Is Seidl's plan optimal for four particles with a Lorentzian repulsion?

On a continuous line, the unit cells from x = 0 to 13 have constant densities ρ = A 0.2, B 0.35, C 0.65, D 0.5, E 0.5, F 0.6, G 0.4, H 0.25, J 0.2, K 0.15, L 0.1, M 0.05, P 0.05. Pairs at distance d repel with w = 25/(d² + 25). V is the least mean repulsion of any plan, a joint distribution of the 4 positions with density ρ.

Bounds on V are rounded outwards (lower ones down, upper ones up), and percentages come from the printed numbers. Numbers after “at least” are rounded down, and those after “within” up.

With ∫xρ = 19.4 and ∫x²ρ ≈ 124.033, the mean d² of a pair is at most (2/3)(124.033 − 376.36/4) ≈ 19.96, which would need a fixed centre of mass. As w is falling and convex in d², V ≥ 3.336.

The running totals of ρ are 0.2, 0.55, 1.2, 1.7, 2.2, 2.8, 3.2, 3.45, 3.65, 3.8, 3.9, 3.95, 4. Seidl's plan puts particles where they reach t, t + 1, t + 2 and t + 3, for t uniform in (0, 1), moving linearly through
t | positions | repulsion, at the unrounded positions
0 | 0, 2.69, 4.6, 6.5 | 4.068
0.2 | 1, 3, 5, 7 | 4.216
0.45 | 1.71, 3.5, 5.42, 8 | 4.134
0.55 | 2, 3.7, 5.58, 8.5 | 4.071
0.65 | 2.15, 3.9, 5.75, 9 | 3.971
0.7 | 2.23, 4, 5.83, 9.33 | 3.899
0.8 | 2.38, 4.2, 6, 10 | 3.763
0.9 | 2.54, 4.4, 6.25, 11 | 3.552
0.95 | 2.62, 4.5, 6.38, 12 | 3.361
1 | 2.69, 4.6, 6.5, 13 | 3.204
Integrating over t gives V ≤ 3.96616. The plan would be optimal if w were convex in d, but w is concave below d ≈ 2.89. The tangent at d = 5 stays under w down to 0, and using it on that stretch makes w convex and gives V ≥ 3.78485. The two differ because neighbours come within 1.70.

A plan on cell centres becomes a continuous one, with the same distances, when all particles slide together across their cells. This one gives V ≤ 3.959:
probability | cells | d | repulsion, rounded
0.05 | ADFH | 3, 5, 7, 2, 4, 2 | 0.735 + 0.500 + 0.338 + 0.862 + 0.610 + 0.862 = 3.907
0.15 | AEEH | 4, 4, 7, 0, 3, 3 | 0.610 + 0.610 + 0.338 + 1.000 + 0.735 + 0.735 = 4.028
0.05 | BDFH | 2, 4, 6, 2, 4, 2 | 0.862 + 0.610 + 0.410 + 0.862 + 0.610 + 0.862 = 4.216
0.2 | BDFJ | 2, 4, 7, 2, 5, 3 | 0.862 + 0.610 + 0.338 + 0.862 + 0.500 + 0.735 = 3.907
0.05 | BEEK | 3, 3, 8, 0, 5, 5 | 0.735 + 0.735 + 0.281 + 1.000 + 0.500 + 0.500 = 3.751
0.05 | BEFM | 3, 4, 10, 1, 7, 6 | 0.735 + 0.610 + 0.200 + 0.962 + 0.338 + 0.410 = 3.255
0.2 | CCGG | 0, 4, 4, 4, 4, 0 | 1.000 + 0.610 + 0.610 + 0.610 + 0.610 + 1.000 = 4.440
0.1 | CDFK | 1, 3, 7, 2, 6, 4 | 0.962 + 0.735 + 0.338 + 0.862 + 0.410 + 0.610 = 3.917
0.1 | CDFL | 1, 3, 8, 2, 7, 5 | 0.962 + 0.735 + 0.281 + 0.862 + 0.338 + 0.500 = 3.678
0.05 | CEFP | 2, 3, 10, 1, 8, 7 | 0.862 + 0.735 + 0.200 + 0.962 + 0.281 + 0.338 = 3.378

For a lower bound, take any plan and round each coordinate up or down at random, independently and without bias, to a mesh of spacing h. That adds a variance of h²/6 on average, so if w″ ≤ κ the repulsion rises by at most κh²/6 for each pair, or κh² in all. Here w″ peaks at d² = 25, and κ = 0.02 suffices. Whatever the plan, each cell's weight goes equally to its ends, giving node occupations m. So for any potential u on the nodes, the rounded plan costs at least the mesh bound, Σmu + min(repulsion − Σu), minimized over all their configurations. For h = 1, with an optimal u rounded:
x = 0, 1, 2, 3, 4, 5, 6, 7, 8, 9, 10, 11, 12, 13: m = 0.1, 0.275, 0.5, 0.575, 0.5, 0.55, 0.5, 0.325, 0.225, 0.175, 0.125, 0.075, 0.05, 0.025; u = 0.831, 1.123, 1.433, 1.669, 1.778, 1.778, 1.657, 1.408, 1.099, 0.807, 0.55, 0.326, 0.146, 0
Rounded down, Σmu is 5.7101 and the minimum is −1.7896, with particles at 2, 4, 5 and 9.

Finer meshes, with upper bounds from sliding plans across cells of side h (the best of which stands for V in gap/V), give
h | nodes | mesh bound | κh², rounded up | V ≥ | V ≤ | gap/V | time
1 | 14 | 3.920 | 0.020 | 3.900 | 3.959 | 1.5% | 0.03 s
1/2 | 27 | 3.9368 | 0.0050 | 3.9318 | 3.9464 | 0.37% | 0.04 s
1/4 | 53 | 3.9409 | 0.0013 | 3.9396 | 3.9433 | 0.094% | 0.3 s
1/8 | 105 | 3.94186 | 0.00032 | 3.94154 | 3.94246 | 0.023% | 4 s

In the finest mesh plan, particles can coincide, and the centre of mass has variance 0.34, against 0.73 in Seidl's. A particle's mean distance to its nearest neighbour, by its cell, is (uncertified)
cell | A | B | C | D | E | F | G | H | J | K | L | M | P
Seidl's plan | 2.35 | 1.85 | 1.85 | 1.82 | 1.88 | 1.90 | 1.90 | 2.29 | 2.92 | 3.62 | 4.38 | 5.19 | 6.06
mesh plan | 3.15 | 2.47 | 0.75 | 1.36 | 0.67 | 1.88 | 0.50 | 2.30 | 3.49 | 4.17 | 4.83 | 5.64 | 6.56

The best of these bounds are 3.94154 ≤ V ≤ 3.94246, so Seidl's plan is too high by at least 0.60%. Changing the range in w = s/(d² + s), and taking the better of the mesh h = 1/8 and the bounds from Seidl's plan:
s | V ≥ | V ≤ | Seidl's plan | which is
2.25 | 1.2701 | 1.2702 | 1.2702 | optimal, as the tangent at d = 1.5 leaves w unchanged at all its distances
9 | 2.765129 | 2.766546 | 2.767159 | too high by at least 0.022%
64 | 4.8280 | 4.8287 | 4.8670 | too high by at least 0.79%
225 | 5.5541 | 5.5544 | 5.5834 | too high by at least 0.52%